The best order of 6 unequal line charges in a linear harmonic trap

6 classical particles move on the x axis: 2 of kind A (charge q = 1, trap energy 0.5x²), 3 of kind B (charge q = 2, trap energy 0.5x²) and 1 of kind C (charge q = 9, trap energy 0.5x²). A pair at distance r adds −qq′ ln r. Find the order in the ground state, and enclose its energy E₀.

Bounds, including the cost of other orders, are rounded outwards (lower ones down, upper ones up), and the closest rival's energy down and its slack up. Percentages come from the printed bounds.

Clusters first. Write each trap energy as kx²/2. The k total 6, so Lagrange's identity bounds the trap energy below by Σ_pairs kk′r²/12, and each pair can be minimized alone.
pair | number | energy | best r | minimum
AA | 1 | (1/12)r² − ln r | 2.449 | −0.3959
AB | 6 | (1/12)r² − 2 ln r | 3.464 | −1.4849
AC | 2 | (1/12)r² − 9 ln r | 7.348 | −13.4504
BB | 3 | (1/12)r² − 4 ln r | 4.899 | −4.3561
BC | 3 | (1/12)r² − 18 ln r | 10.392 | −33.1392
So E₀ ≥ −148.70. The sum of a triple's three such pair energies has the minimum (certified as below) AAB −3.019 (×3), AAC −26.950 (×1), BAB −7.090 (×6), BAC −48.065 (×6), BBB −11.682 (×1), BBC −69.248 (×3). Each pair lies in 4 triples, and dividing the total by 4 gives E₀ ≥ −146.60. The 15 clusters of 4, divided by 6, give −144.09. The 6 clusters of 5, divided by 4, give −141.69.

In a fixed order each pair energy is convex in x′ − x, so it lies above its tangent at trial positions, a constant force qq′/r. The particles then decouple. With G the net force on one from the others, minimizing kx²/2 − Gx gives E ≥ E_trial − Σ (kx − G)²/(2k) for that whole order. Take BBBAAC at −5.06, −2.99, −1.14, 0.24, 1.24, 7.72. For each later particle, a row gives the distance, the pair energy and the force on that particle.
B₁ | 2.07, −2.910194, 1.9324 | 3.92, −5.464367, 1.0204 | 5.3, −3.335414, 0.3774 | 6.3, −3.681099, 0.3175 | 12.78, −45.861866, 1.4085
B₂ | 1.85, −2.460743, 2.1622 | 3.23, −2.344964, 0.6192 | 4.23, −2.884404, 0.4728 | 10.71, −42.681202, 1.6807
B₃ | 1.38, −0.644167, 1.4493 | 2.38, −1.734201, 0.8403 | 8.86, −39.267842, 2.0316
A₄ | 1, 0, 1 | 7.48, −18.110095, 1.2032
A₅ | 6.48, −16.818485, 1.3889
particle | G | kx | slack
B₁ | −5.0562 | −5.06 | 7.2×10⁻⁶
B₂ | −3.0025 | −2.99 | 7.8×10⁻⁵
B₃ | −1.1386 | −1.14 | 9.8×10⁻⁷
A₄ | 0.2427 | 0.24 | 3.6×10⁻⁶
A₅ | 1.2417 | 1.24 | 1.4×10⁻⁶
C₆ | 7.7129 | 7.72 | 2.5×10⁻⁵
The rows' pair energies sum to −61.25294 − 50.371313 − 41.64621 − 18.110095 − 16.818485, and the trap adds 48.518450. The minimum for BBBAAC is therefore in [−139.68071, −139.68059].

trial for BBBAAC | lower | upper | gap/(Σ_pairs qq′)
equal spacing 2.6 from −6.5, matched to the equilibrium | −160 | −126 | 35%
equilibrium rounded to 0.1 | −139.718 | −139.669 | 0.051%
equilibrium rounded to 0.01 | −139.68071 | −139.68059 | 0.00012%
equilibrium rounded to 0.001 | −139.68063238 | −139.68063207 | 3.2×10⁻⁷%
Here Σ_pairs qq′ = 97. Measured from the final upper bound, the cluster bounds leave 9.3%, 7.1%, 4.5% and 2.1%.

The closest rival, BBAABC, taken at −4.91, −2.8, −1.16, −0.23, 1.2, 7.89, has the unbalanced forces −0.007, 0.014, −0.004, 0.004, 0.01, −0.007, so it can't go below its energy less its slack, −139.6422 − 0.0003 = −139.6425. Certifying all 30 orders (up to reflection) at their equilibria, in interval arithmetic, took 0.07 s. The table has the lowest 14 and the highest two.
rank | order | spacings | E, at least
1 | BBBAAC | 2.07, 1.85, 1.38, 1.00, 6.48 | −139.68063226
2 | BBAABC | 2.12, 1.64, 0.93, 1.43, 6.68 | −139.6423
3 | BBABAC | 2.10, 1.63, 1.24, 1.32, 6.48 | −139.218
4 | BABABC | 2.08, 1.07, 1.39, 1.46, 6.69 | −137.86
5 | BABBAC | 2.07, 1.06, 1.73, 1.32, 6.49 | −137.37
6 | BAABBC | 2.12, 0.90, 1.11, 1.85, 6.68 | −136.99
7 | ABBABC | 0.94, 1.71, 1.42, 1.47, 6.70 | −134.37
8 | ABBBAC | 0.92, 1.69, 1.76, 1.31, 6.51 | −133.85
9 | ABABBC | 0.96, 1.54, 1.15, 1.86, 6.69 | −133.53
10 | AABBBC | 0.89, 0.94, 1.64, 1.87, 6.70 | −131.49
11 | BBAACB | 2.11, 1.72, 0.99, 3.89, 3.28 | −111.42
12 | ACABBB | 1.74, 4.26, 1.52, 1.85, 2.04 | −111.05
13 | ACBABB | 1.72, 4.69, 1.22, 1.67, 2.07 | −110.23
14 | BABACB | 2.11, 1.04, 1.50, 3.95, 3.26 | −109.31
29 | AABCBB | 0.85, 0.87, 3.44, 3.51, 1.98 | −92.56
30 | ABBCBA | 0.85, 1.66, 3.79, 3.12, 0.81 | −90.23
The first equilibrium's energy is at most −139.68063225. So −139.68063226 ≤ E₀ ≤ −139.68063225, and the ground state is BBBAAC. Any inequivalent order costs at least 0.038 more, about 0.039% of Σ_pairs qq′.